The monomer–dimer gas on a two-dimensional net with coordination 3, 4 and 5

The infinite net has sites A, B, C and D in each cell (r₁,r₂). The bonds are A–B, A–B(1,0), A–C, A–D(1,−1), B–C, B–D, B–D(0,−1), C–D and their translates, where a bare letter means cell 0. Dimers cover bonds, no two sharing a site, with activity z = 1/4. Bound the pressure p = lim (ln Z)/N per site.

Bounds are rounded outwards (lower ones down, upper ones up). Gaps and percentages come from the printed numbers.

By Heilmann–Lieb the matching polynomial's roots are real, with squares x ≤ 4(5 − 1) = 16. So p is the mean of g(x) = ½ ln(1 + (1/4)x), whose derivatives alternate in sign. By Godsil, ⟨xᵏ⟩ counts closed walks of length 2k on the tree of self-avoiding paths.

From A or D, the paths of 1, 2, … steps number 4, 13, 35, 92, 252, and the closed walks of 2, 4, … steps 4, 4² + 2×4 + 2 + 3 = 29, 4³ + 2×4×13 + 2×4² + 2² + 3² + 35 = 248, then 2283 and 21916.
From B, the paths of 1, 2, … steps number 5, 14, 36, 100, 268, and the closed walks of 2, 4, … steps 5, 5² + 4×3 + 2 = 39, 5³ + 2×5×14 + 4×3² + 2² + 36 = 341, then 3163 and 30457.
From C, the paths of 1, 2, … steps number 3, 10, 30, 84, 228, and the closed walks of 2, 4, … steps 3, 3² + 2×3 + 4 = 19, 3³ + 2×3×10 + 2×3² + 4² + 30 = 151, then 1331 and 12427.
With three rings of 3 bonds per cell, the mean first departs from that on the tree of all non-reversing paths at k = 3: 503/2 − 6×3/4 = 247.

For k = 0, 1, …, the moments mₖ = ⟨xᵏ⟩ begin 1, 4, 29, 247, 2265, 21679, 213449, 2144545. The means of (16 − x)xᵏ begin 12, 35, 217, 1687, 14561, 133415.

A Gauss, Radau or Lobatto rule replaces the spectrum by a few weighted nodes with the same moments up to order K, fixing none, one or both ends of x's range as nodes. The others are the roots of a polynomial that is orthogonal under the weight which vanishes at those ends. The rule integrates a Hermite interpolant of g, whose remainder has one sign, so rules with a node at 0 give lower bounds and the others upper bounds.
K = 1: Lobatto gives (3/4) g(0) + (1/4) g(16), so p ≥ 0.201.
   Gauss gives g(4), so p ≤ 0.347.
K = 2: Radau gives (13/29) g(0) + (16/29) g(29/4), so p ≥ 0.285.
   Radau gives (144/157) g(35/12) + (13/157) g(16) ≈ 0.251 + 0.067, so p ≤ 0.318.
K = 3: Lobatto gives (197/496) g(0) + (125/217) g(31/5) + (3/112) g(16) ≈ 0 + 0.26961 + 0.02155, so p ≥ 0.2911.
   Gauss, from the roots of 13x² − 131x + 147, gives 0.6384 g(1.286) + 0.3616 g(8.791) ≈ 0.0890 + 0.2102, so p ≤ 0.2992.
K = 4: Radau, from the roots of 21x² − 271x + 668, gives (193/668) g(0) + 0.4494 g(3.318) + 0.2617 g(9.587) ≈ 0 + 0.1357 + 0.1600, so p ≥ 0.2957.
   Radau, from the roots of 197x² − 1807x + 1708, gives 0.592700 g(1.07004) + 0.3990 g(8.103) + 0.008309 g(16) ≈ 0.0703 + 0.2209 + 0.0067, so p ≤ 0.2979.
K = 5: Lobatto, from the roots of 427x² − 5127x + 11206, gives 0.2660 g(0) + 0.43487 g(2.8732) + 0.296558 g(9.13379) + 0.002615 g(16) ≈ 0 + 0.117705 + 0.176288 + 0.002104, so p ≥ 0.29609.
   Gauss, from the roots of 1351x³ − 21421x² + 83148x − 45080, gives 0.4698 g(0.6450) + 0.332926 g(5.13426) + 0.197258 g(10.0764) ≈ 0.03512 + 0.13745 + 0.12410, so p ≤ 0.29667.
K = 6: Radau, from the roots of 1127x³ − 21077x² + 110756x − 139640, gives (737/3491) g(0) + 0.368915 g(1.8442) + 0.266036 g(6.4644) + 0.153935 g(10.393) ≈ 0 + 0.06994 + 0.12792 + 0.09855, so p ≥ 0.29641.
   Radau, from the roots of 166901x³ − 2495871x² + 8891948x − 4264680, gives 0.44287 g(0.56618) + 0.329809 g(4.62044) + 0.226513 g(9.76757) + 0.0008068 g(16) ≈ 0.029314 + 0.126621 + 0.139987 + 0.000649, so p ≤ 0.29658.

Gaps are relative to the last row's midpoint, p ≈ 0.296, and some odd K are skipped.
K | p ≥ | p ≤ | gap/p
6 | 0.29641 | 0.29658 | 0.057%
7 | 0.296439 | 0.296486 | 0.016%
8 | 0.296464 | 0.296478 | 0.0047%
10 | 0.2964689 | 0.2964701 | 0.00041%
12 | 0.29646929 | 0.29646940 | 3.7×10⁻⁵%
These rules and 15 exact moments took 1 s. The Mayer series begins 1/2 − 29/64 + 247/384 − 2265/2048 ≈ −0.4159, with growing terms from the second on. Over a range of z, K = 8 gives:
z | p ≥ | p ≤
1/16 | 0.103784 | 0.103785
1/8 | 0.181125 | 0.181126
1/4 | 0.296464 | 0.296478
1/2 | 0.45327 | 0.45348
1 | 0.6496 | 0.6513
5/2 | 0.958 | 0.971

The covered share of the sites is ρ = ⟨zx/(1 + zx)⟩. Its derivatives in x alternate too, and the rules without the top node are Padé approximants. These are the first few.
ρ ≤ 4z/(1 + 4z) = 0.5000
ρ ≥ 16z/(4 + 29z) ≥ 0.3555
ρ ≤ (52z + 147z²)/(13 + 131z + 147z²) ≤ 0.4039
ρ ≥ (84z + 475z²)/(21 + 271z + 668z²) ≥ 0.3884
ρ ≤ (5404z + 46505z² + 45080z³)/(1351 + 21421z + 83148z² + 45080z³) ≤ 0.3936
K = 12 gives 0.3923249 ≤ ρ ≤ 0.3923263. The Bethe approximation, which ignores rings, gives p ≈ 0.29740, and that lies 0.31% of p above the upper bound.